Intermediate Hamiltonians for the Yukawa (Debye–Hückel) potential

In the continuum in three dimensions, H = −½∇² + V(r) in atomic units, with V(r) = −e^(−r)/r. Bound the lowest level E with ℓ = 0, by splitting off a solvable Coulomb Hamiltonian H₀ and projecting the rest on N functions. Errors, in brackets, are relative to the binding energy.

Bounds are rounded outwards (lower ones down, upper ones up), and the Sturmians' κ and Z in the safe direction. Errors come from the printed numbers.

Write H = H₀ + W with W > 0. By Cauchy–Schwarz, W ≥ Σ|i⟩(B⁻¹)ᵢⱼ⟨j| for any N functions, where Bᵢⱼ = ⟨i|1/W|j⟩. Bazley takes H₀'s lowest eigenstates, so the levels are bounded below by those of an N×N matrix, but capped at the first level of H₀ that is left out. Ritz's upper bound uses ⟨i|W|j⟩ in place of B⁻¹. Integrals and eigenvalues are enclosed in interval arithmetic, and errors are measured from the middle of a validated node count's interval. The tables give that matrix's lowest eigenvalue, the cap, and the resulting bounds.

For ℓ = 0, −0.01029 < E < −0.01028. The base potential −1/r leaves W = 1/r − e^(−r)/r. H₀'s levels begin −0.5, −1/8 and −1/18, and its first two reduced radial functions are r e^(−r) and (1 − r/2)r e^(−r/2). In the first, ⟨1/W⟩ ≈ 1.975758, whose inverse 0.506135 replaces ⟨W⟩ = 5/9 ≈ 0.555556. For N = 2, with normalized functions, B ≈ [[1.97576, −0.463910], [−0.463910, 6.06398]] and B⁻¹ ≈ [[0.515392, 0.0394288], [0.0394288, 0.167925]].
N | matrix's lowest | cap | lower | Ritz
1 | 0.00613 | −1/8 | −0.125 (1120%) | 0.0556 (641%)
2 | −0.01260 | −1/18 | −0.0556 (441%) | −0.0077 (25%)
3 | −0.01279 | −1/32 | −0.0313 (204%) | −0.0081 (21%)
4 | −0.01279 | −0.02 | −0.0200 (94%) | −0.0082 (20%)
6 | −0.01279 | −1/98 | −0.0128 (24%) | −0.0083 (19%)
The cap sets the lower bound on E at N = 1, 2, 3 and 4.

Bound Coulomb states are not complete, but the Sturmians Sₙ, which are r e^(−κr) times Laguerre polynomials orthonormal in the weight 1/r, are. With a base −Z/r, they make H₀ + ½κ² diagonal, with entries κ(n + 1) − Z for n = 0, 1, …. Projecting W on Sₙ/r then proves E ≥ −½κ² if that diagonal plus B⁻¹ is positive, and no omitted entry is negative. Any Z ≥ 1 keeps W positive, and Z is taken about as large as the omitted entries allow. The Ritz column uses its own κ, at which −½κ² is its result. For N = 1, κ = 0.5 and Z = 1 give the entries −0.5 and 0, and B⁻¹ ≈ 0.607927 lifts the first to 0.11. For N = 2, κ = 0.334 and Z = 1 give the entries −0.666, −0.332 and 0.002. Then B ≈ [[1.362793, 0.3795295], [0.3795295, 1.442817]], and the sum [[0.125792, −0.208279], [−0.208279, 0.415876]] has determinant 0.0089.
N | κ | Z | lower | Sturmian Ritz | time
1 | 0.5 | 1 | −0.125 (1120%) | none found | 50 ms
2 | 0.334 | 1 | −0.0558 (443%) | none found | 0.2 s
3 | 0.264 | 1.02 | −0.0349 (239%) | none found | 0.2 s
4 | 0.223 | 1.08 | −0.0249 (142%) | none found | 0.3 s
6 | 0.18 | 1.25 | −0.0162 (58%) | none found | 0.3 s
From below, these Sturmians don't beat the best result with six bound states.